Which occupied and virtual blocks of T1 and T2 matter: three Be–Be σ bonds and one empty orbital of Be₄ as a flat ring with equal angles and spacing 1.95 Å

Be₄, as a flat ring with equal angles and spacing 1.95 Å. We keep 6 electrons in 7 localized RHF/6-31G orbitals, and freeze the other 10. Filled in the mean field: 1 = σ(Be1–Be2), 2 = σ(Be1–Be4), 3 = σ(Be3–Be4). Empty: 4 = p(Be3), 5 = σ*(Be1–Be2), 6 = σ*(Be1–Be4), 7 = σ*(Be3–Be4).

H = Σ h_pq E_pq + ½ Σ (pq|rs)(E_pq E_rs − δ_qr E_ps), where E_pq = a_p†a_q + b_p†b_q, and a and b annihilate up and down electrons. Our bounds are for this finite model, defined by these rounded integrals, with h_pq = h_qp, (pq|rs) = (qp|rs) = (rs|pq) and all others zero. Repulsion integrals under 8 were replaced by their mean field. All energies are in millihartree.
h11 = −1637, h22 = −1757, h33 = −1637, h44 = −1173, h55 = −1085, h66 = −1219, h77 = −1085, h12 = −99, h13 = −49, h15 = −79, h16 = −49, h23 = −99, h25 = −31, h27 = 31, h36 = 49, h37 = 79, h56 = 13, h57 = 52, h67 = 13
(11|11) = 428, (11|22) = 247, (11|33) = 187, (11|44) = 186, (11|55) = 399, (11|66) = 260, (11|77) = 188, (22|22) = 428, (22|33) = 247, (22|44) = 186, (22|55) = 260, (22|66) = 399, (22|77) = 260, (33|33) = 428, (33|44) = 316, (33|55) = 188, (33|66) = 260, (33|77) = 399, (44|44) = 391, (44|55) = 188, (44|66) = 188, (44|77) = 320, (55|55) = 399, (55|66) = 271, (55|77) = 190, (66|66) = 399, (66|77) = 271, (77|77) = 399
(15|15) = 77, (16|16) = 10, (25|25) = 10, (26|26) = 77, (27|27) = 10, (34|34) = 32, (36|36) = 10, (37|37) = 77, (47|47) = 27, (56|56) = 11, (67|67) = 11
(11|16) = −8, (11|23) = 10, (11|25) = 19, (11|26) = 39, (11|36) = −9, (11|57) = 10, (11|67) = 11, (22|13) = 10, (22|15) = 39, (22|16) = 19, (22|25) = −8, (22|27) = 8, (22|36) = −19, (22|37) = −39, (33|12) = 10, (33|16) = 9, (33|26) = −39, (33|27) = −19, (33|36) = 8, (33|56) = 11, (33|57) = 10, (44|12) = 10, (44|15) = −14, (44|26) = −14, (44|27) = −16, (44|37) = 62, (44|56) = 9, (44|67) = 10, (55|12) = 8, (55|23) = 8, (55|25) = 16, (55|26) = 45, (55|36) = −10, (55|57) = 9, (55|67) = 11, (66|12) = 8, (66|13) = 8, (66|15) = 45, (66|16) = 16, (66|23) = 8, (66|36) = −16, (66|37) = −45, (77|12) = 8, (77|16) = 10, (77|23) = 8, (77|26) = −45, (77|27) = −16, (77|56) = 11, (77|57) = 9
(15|26) = 18, (26|37) = 18, (34|47) = 27

We want the energy E of the lowest singlet to within 0.2, using only some blocks of the three-index conditions. A block takes each factor from one class of the mean field's orbitals: occupied (o), {1,2,3}; virtual (v), {4,5,6,7}. The variational 2-RDM (two-electron reduced density matrix) lower bound, or bootstrap, is a semidefinite program. Its unknowns are the one- and two-body moments (expectation values), and it minimizes ⟨H⟩ under conditions that the true state meets. The moments that it finds, the minimizer, need not be those of any state. They can be taken real, and averaged over spin rotations and the changes of orbitals' signs that leave H unchanged. We start with the sum rules ⟨N⟩ = 6, ⟨E_pq N⟩ = 6⟨E_pq⟩ and ⟨S²⟩ = 0, and with ⟨O†O⟩ ≥ 0 for every O that removes two electrons (the P condition), adds two (Q) or moves one (G). At each step we try further conditions, shortlist them, and from that list keep the cheapest that meets the target, or else the cheapest that gains at least nine tenths as much as the best. A new block can be a matrix of its own, or share one with other blocks, which adds the entries between them. If it joins the last matrix that we kept, we count only the rise in cost.

For orbital 1, say, α1 = a1†a1, β1 = b1†b1, α1′ = 1 − α1, n1 = E11, m1 = 2 − n1, and z1 and d1 project on zero and double occupation. A configuration lists the number of electrons in each orbital. The upper bound comes from a truncated configuration-interaction (CI) trial state, here multireference CISD (up to two electrons moved from 2220000 or 0220200), at −6073.452. Its main configurations, with their weights rounded down, are 2220000 98.2%, 0220200 0.47%, 2020020 0.45%, 2200002 0.45%, 2202000 0.22%, 1120110 0.06%. We build several such states with the help of full CI, which is affordable here, and pick one with a small error. Full CI also guides the search, by showing how much is left to gain. Numbers are computed in floating point unless they are called proved. Proved bounds are rounded outwards. Unproved energies and gains can be off by 1 in their last digit, as we round them so that they add up. Working uses the printed numbers, an expectation value given without working uses the unrounded moments, and a 0 may be a small number rounded.

Step 1. P, Q and G give −6074.422, which leaves a gap of 0.970. We show a few of the moments, rounded, in units of 10⁻⁴. We mostly pick ones that differ a lot from the trial state's, or that a test below depends on.
moment | meaning | trial state | minimizer
d7 | σ*(Be3–Be4) doubly occupied | 46 | 52
z3 | σ(Be3–Be4) empty | 68 | 78
m2m3 | holes in σ(Be1–Be4) times holes in σ(Be3–Be4) | 8 | 74
m2n6 | holes in σ(Be1–Be4) times electrons in σ*(Be1–Be4) | 198 | 226
m3n6 | holes in σ(Be3–Be4) times electrons in σ*(Be1–Be4) | 9 | 78
E32² | a pair from σ(Be1–Be4) to σ(Be3–Be4) | 19 | 49
E43² | a pair from σ(Be3–Be4) to p(Be3) | −935 | −1051
Against the trial state, the minimizer changes the terms of H that move no electrons by +1.71. Among the others, it saves most on moving a pair from σ(Be3–Be4) to p(Be3) (−0.37), then a pair from σ(Be1–Be4) to σ*(Be1–Be4) (−0.35), then a pair from σ(Be1–Be4) to σ*(Be3–Be4) (−0.27).
With K = n4 + n5 + n6 + n7 electrons excited, ⟨K(K − 1)⟩/⟨K⟩ would be 1 for double excitations alone. It is 1.01 in the trial state and 1.82 in the minimizer, whose excitations come in larger bunches.

To find the numbered tests, we scan thousands of simple three-index inequalities at the minimizer, and pick a few that it breaks, favouring short ones with a large estimated gain.

Erdahl's T2 condition is ⟨O†O + OO†⟩ ≥ 0 for any sum O of products of a creator followed by two annihilators. The three-body terms cancel.
(1) This tests the amplitude for moving two electrons from σ(Be3–Be4) and σ*(Be1–Be4) to σ(Be1–Be4) and σ*(Be3–Be4) with the T2 operators u = b3†a2a3, v = b7†a2a7 and w = b7†a3a6, writing (u,v) for ⟨u†v + vu†⟩.
(u,u) = ⟨α2α3β3′ + α2′α3′β3⟩ = ⟨β3′ + α2′α3′ − α2′β3′ − α3′β3′⟩ = 80 + 18 − 19 − 78 = 1
(v,v) = ⟨α2α7β7′ + α2′α7′β7⟩ = ⟨α7 − α2′α7 + α2′β7 − α7β7⟩ = 54 − 9 + 9 − 52 = 2
(w,w) = ⟨α3α6β7′ + α3′α6′β7⟩ = ⟨α6 − α3′α6 + α3′β7 − α6β7⟩ = 59 − 19 + 52 − 7 = 85
(u,v) = ⟨−a3†b7†b3a7⟩ = −2
(u,w) = ⟨a2†b7†b3a6⟩ = 18
(v,w) = ⟨a2†a7†a6a3⟩ = −19
For O = 3u − 2v − w, (O,O) = 9(1) + 4(2) + 85 − 12(−2) − 6(18) + 4(−19) = −58, which is impossible. The trial state gives 8.8.

T1 is like T2, but for products of three annihilators.
(2) This tests the amplitude for moving a pair from σ(Be1–Be2) to σ(Be1–Be4) with the T1 operators u = a2b2a6, v = a1b1a6 and w = a3b3a6.
(u,u) = ⟨α2β2α6 + α2′β2′α6′⟩ = ⟨α6 + α2′β2′ − α2′α6 − β2′α6⟩ = 59 + 56 − 59 − 54 = 2
(v,v) = ⟨α1β1α6 + α1′β1′α6′⟩ = ⟨α6 + α1′β1′ − α1′α6 − β1′α6⟩ = 59 + 53 − 14 − 14 = 84
(w,w) = ⟨α3β3α6 + α3′β3′α6′⟩ = ⟨α6 + α3′β3′ − α3′α6 − β3′α6⟩ = 59 + 78 − 19 − 20 = 98
(u,v) = ⟨a2†b2†b1a1⟩ = 24
(u,w) = ⟨a3†b3†b2a2⟩ = 24
(v,w) = ⟨a3†b3†b1a1⟩ = 3
For O = 6u − v − w, (O,O) = 36(2) + 84 + 98 − 12(24) − 12(24) + 2(3) = −316, which is impossible. The trial state gives 74.

A condition's cost is its number of Lagrange multipliers: one for an equation or inequality, and r(r + 1)/2 for each spin block with r rows, which makes 3724 for P, Q and G. Its least eigenvalue is that of its matrix at the current minimizer, in the moments' units, with a row for each distinct product of operators. Its gain is the rise in the bound when we add it and solve again.
condition | cost | least eigenvalue | gain
T1 on ooo | 37 | 9842 | 0.000
T1 on oov | 744 | −12 | 0.206
T1 on ovv | 1347 | −13 | 0.305
T1 on vvv | 220 | 9851 | 0.000
T2 on o†oo | 423 | −2.3 | 0.002
T2 on o†ov | 3294 | −14 | 0.267
T2 on o†vv | 1347 | 9838 | 0.000
T2 on v†oo | 744 | 9835 | 0.000
T2 on v†ov | 5832 | −14 | 0.357
T2 on v†vv | 2380 | −4.8 | 0.011
We keep T2 on v†ov, and the gap falls to 0.613.

Step 2. The unit is now 10⁻⁵.
moment | meaning | trial state | minimizer
m1m2 | holes in σ(Be1–Be2) times holes in σ(Be1–Be4) | 85 | 381
m1m3 | holes in σ(Be1–Be2) times holes in σ(Be3–Be4) | 15 | 310
m1n4 | holes in σ(Be1–Be2) times electrons in p(Be3) | 5 | 259
m1n5 | holes in σ(Be1–Be2) times electrons in σ*(Be1–Be2) | 2005 | 2080
E43² | a pair from σ(Be3–Be4) to p(Be3) | −9348 | −10283
⟨K(K − 1)⟩/⟨K⟩ is 1.40, against 1.01 in the trial state.

(3) This tests the amplitude for moving a pair from σ(Be1–Be2) to σ(Be1–Be4) with the T1 operators u = a1b1a5 and v = a2b2a5.
(u,u) = ⟨α1β1α5 + α1′β1′α5′⟩ = ⟨α5 + α1′β1′ − α1′α5 − β1′α5⟩ = 547 + 508 − 537 − 503 = 15
(v,v) = ⟨α2β2α5 + α2′β2′α5′⟩ = ⟨α5 + α2′β2′ − α2′α5 − β2′α5⟩ = 547 + 508 − 77 − 77 = 901
(u,v) = ⟨a2†b2†b1a1⟩ = 177
For O = 6u − v, (O,O) = 36(15) + 901 − 12(177) = −683, which is impossible. The trial state gives 379.

(4) This tests the amplitude for moving a pair from σ(Be1–Be2) to σ(Be1–Be4) with the T2 operators u = b2†a1a5, v = b5†a1a5 and w = b1†a2a5.
(u,u) = ⟨α1β2′α5 + α1′β2α5′⟩ = ⟨α1′ − α1′β2′ − α1′α5 + β2′α5⟩ = 559 − 99 − 537 + 77 = 0
(v,v) = ⟨α1α5β5′ + α1′α5′β5⟩ = ⟨α5 − α1′α5 + α1′β5 − α5β5⟩ = 547 − 537 + 503 − 504 = 9
(w,w) = ⟨β1′α2α5 + β1α2′α5′⟩ = ⟨α2′ − β1′α2′ + β1′α5 − α2′α5⟩ = 604 − 99 + 503 − 77 = 931
(u,v) = ⟨b5†b2α1′ − b5†b2α5⟩ = 9 − (−5) = 14
(u,w) = ⟨−a2†b2†b1a1⟩ = −177
(v,w) = ⟨−a2†b5†b1a1⟩ = −23
For O = 6u − 2v + w, (O,O) = 36(0) + 4(9) + 931 − 24(14) + 12(−177) − 4(−23) = −1401, which is impossible. The trial state gives 427.

From here on we list a block on its own only if its least eigenvalue is negative, and among the six lowest for single blocks. We try only a few shared matrices: up to five that add a block to the last matrix that we kept and, from step 3, up to two that pair new blocks of the other type, T1 or T2. Where there are more to choose from, we compare their least eigenvalues, and favour low ones. We solve with 14 conditions, and list 9.
condition | cost | least eigenvalue | gain
T1 on oov | 744 | −36 | 0.072
T1 on ovv | 1347 | −42 | 0.098
T2 on o†oo | 423 | −11 | 0.001
T2 on o†ov | 3294 | −65 | 0.073
T2 on v†ov and o†oo in one matrix | 3447 | −65 | 0.149
T2 on v†ov and o†ov in one matrix | 11934 | −77 | 0.154
T2 on v†ov and o†vv in one matrix | 6819 | −28 | 0.092
T2 on v†ov and v†oo in one matrix | 4776 | −5.1 | 0.021
T2 on v†ov and v†vv in one matrix | 9676 | −27 | 0.055
We keep T2 on v†ov and o†oo in one matrix, and the gap falls to 0.464.

Step 3.
moment | meaning | trial state | minimizer
m1m2 | holes in σ(Be1–Be2) times holes in σ(Be1–Be4) | 85 | 285
m1m3 | holes in σ(Be1–Be2) times holes in σ(Be3–Be4) | 15 | 379
m1n4 | holes in σ(Be1–Be2) times electrons in p(Be3) | 5 | 220
n4n6 | electrons in p(Be3) times electrons in σ*(Be1–Be4) | 0 | 259
E43² | a pair from σ(Be3–Be4) to p(Be3) | −9348 | −10333
⟨K(K − 1)⟩/⟨K⟩ is 1.42, against 1.01 in the trial state.

(5) This tests the amplitude for moving an electron from σ*(Be1–Be2) to σ*(Be3–Be4) with the T1 operators u = a1a4a5, v = a1a4a7 and w = a2a4a5.
(u,u) = ⟨α1α4α5 + α1′α4′α5′⟩ = ⟨α1′ − α1′α4 − α1′α5 + α4α5⟩ = 553 − 56 − 531 + 25 = −9, which is already impossible
(v,v) = ⟨α1α4α7 + α1′α4′α7′⟩ = ⟨α1′ − α1′α4 − α1′α7 + α4α7⟩ = 553 − 56 − 51 + 13 = 459
(w,w) = ⟨α2α4α5 + α2′α4′α5′⟩ = ⟨α2′ − α2′α4 − α2′α5 + α4α5⟩ = 592 − 60 − 71 + 25 = 486
(u,v) = ⟨−a7†a5α1′ + a7†a5α4⟩ = −(−39) + 3 = 42
(u,w) = ⟨−a2†a1 + a2†a1α4 + a2†a1α5⟩ = −89 + 12 + 41 = −36
(v,w) = ⟨a1†a7†a5a2⟩ = −1
For O = 11u − v + w, (O,O) = 121(−9) + 459 + 486 − 22(42) + 22(−36) − 2(−1) = −1858, which is impossible. The trial state gives 675.

(6) This tests the amplitude for moving an electron from σ(Be1–Be4) to σ*(Be1–Be2) with the T2 operators u = b2†a1a5, v = b5†a1a5 and w = b1†a2a5.
(u,u) = ⟨α1β2′α5 + α1′β2α5′⟩ = ⟨α1′ − α1′β2′ − α1′α5 + β2′α5⟩ = 553 − 76 − 531 + 73 = 19
(v,v) = ⟨α1α5β5′ + α1′α5′β5⟩ = ⟨α5 − α1′α5 + α1′β5 − α5β5⟩ = 541 − 531 + 494 − 499 = 5
(w,w) = ⟨β1′α2α5 + β1α2′α5′⟩ = ⟨α2′ − β1′α2′ + β1′α5 − α2′α5⟩ = 592 − 76 + 494 − 71 = 939
(u,v) = ⟨b5†b2α1′ − b5†b2α5⟩ = 17 − (−2) = 19
(u,w) = ⟨−a2†b2†b1a1⟩ = −121
(v,w) = ⟨−a2†b5†b1a1⟩ = −32
For O = 10u − 10v + w, (O,O) = 100(19) + 100(5) + 939 − 200(19) + 20(−121) − 20(−32) = −2241, which is impossible. The trial state gives 1189.

We solve with 14 conditions, and list 9.
condition | cost | least eigenvalue | gain
T1 on oov | 744 | −5.8 | 0.007
T1 on ovv | 1347 | −16 | 0.030
T2 on o†ov | 3294 | −13 | 0.009
T2 on v†ov, o†oo and o†ov in one matrix | 14202 | −42 | 0.103
T2 on v†ov, o†oo and o†vv in one matrix | 8277 | −70 | 0.184
T2 on v†ov, o†oo and v†oo in one matrix | 5856 | −7.4 | 0.025
T2 on v†ov, o†oo and v†vv in one matrix | 11620 | −27 | 0.059
T1 on oov and ovv in one matrix | 4035 | −34 | 0.079
T1 on oov and vvv in one matrix | 1732 | −28 | 0.101
The last addition has cut the gain of T1 on oov from 0.072 to 0.007. We keep T2 on v†ov, o†oo and o†vv in one matrix, and the gap falls to 0.280.

Step 4.
moment | meaning | trial state | minimizer
m3 | holes in σ(Be3–Be4) | 1449 | 1537
n4 | electrons in p(Be3) | 454 | 523
z3 | σ(Be3–Be4) empty | 684 | 719
E62² | a pair from σ(Be1–Be4) to σ*(Be1–Be4) | −13420 | −13664
E63m3 | an electron from σ(Be3–Be4) to σ*(Be1–Be4), times holes in σ(Be3–Be4) | 4 | 27
Against the trial state, the minimizer changes the terms of H that move no electrons by +0.802. Among the others, it saves most on moving a pair from σ(Be1–Be4) to σ*(Be1–Be4) (−0.187), then a pair from σ(Be3–Be4) to p(Be3) (−0.157), then a pair from σ(Be3–Be4) to σ*(Be3–Be4) (−0.141).

(7) This tests the amplitude for moving two electrons from σ(Be3–Be4) and σ*(Be1–Be4) to σ(Be1–Be4) and σ*(Be3–Be4) with the T2 operators u = b3†a2a3, v = b3†a2a6 and w = b7†a3a6.
(u,u) = ⟨α2α3β3′ + α2′α3′β3⟩ = ⟨β3′ + α2′α3′ − α2′β3′ − α3′β3′⟩ = 769 + 32 − 45 − 719 = 37
(v,v) = ⟨α2β3′α6 + α2′β3α6′⟩ = ⟨α2′ − α2′β3′ − α2′α6 + β3′α6⟩ = 576 − 45 − 549 + 43 = 25
(w,w) = ⟨α3α6β7′ + α3′α6′β7⟩ = ⟨α6 − α3′α6 + α3′β7 − α6β7⟩ = 567 − 42 + 469 − 31 = 963
(u,v) = ⟨−a6†a3α2′ + a6†a3β3′⟩ = −(−16) + 14 = 30
(u,w) = ⟨a2†b7†b3a6⟩ = 171
(v,w) = ⟨−a2†b7†b3a3⟩ = 32
For O = 6u − 4v − w, (O,O) = 36(37) + 16(25) + 963 − 48(30) − 12(171) + 8(32) = −541, which is impossible. The trial state gives 322.

We solve with 12 conditions, and list 7.
condition | cost | least eigenvalue | gain
T1 on oov | 744 | −0.15 | 0.000
T2 on v†vv | 2380 | −0.61 | 0.000
T2 on v†ov, o†oo, o†vv and o†ov in one matrix | 18306 | −28 | 0.088
T2 on v†ov, o†oo, o†vv and v†oo in one matrix | 7800 | −6.5 | 0.042
T2 on v†ov, o†oo, o†vv and v†vv in one matrix | 15124 | −15 | 0.044
T1 on oov and ovv in one matrix | 4035 | −23 | 0.014
T1 on ooo and oov in one matrix | 1081 | −5.3 | 0.006
We keep T2 on v†ov, o†oo, o†vv and o†ov in one matrix, and the gap falls to 0.192.

T2′ extends T2 by letting each of its two squares add its own single annihilators, on any of the same orbitals, to O.
These four additions cost 35862, and meet the target. For comparison, P, Q and G would leave 0.301 with all of T1 at a cost of 6958, or 0.130 with all of T2′ at a cost of 74781.

For the conditions that we kept, the Lagrange multipliers write H as a constant plus terms with nonnegative expectation values (a sum-of-squares certificate, too long to print). Rounding them and the trial state, checking in exact arithmetic and rounding the result outwards proves −6073.645 ≤ E ≤ −6073.452.
Evaluating the certificate in the trial state shows where the remaining gap is, rounded so as to add up: 0.024 in P, 0.009 in Q, 0.075 in G and 0.084 in T2 on v†ov, o†oo, o†vv and o†ov in one matrix. Full CI gives −6073.572, so 0.120 of the gap is the trial state's own error.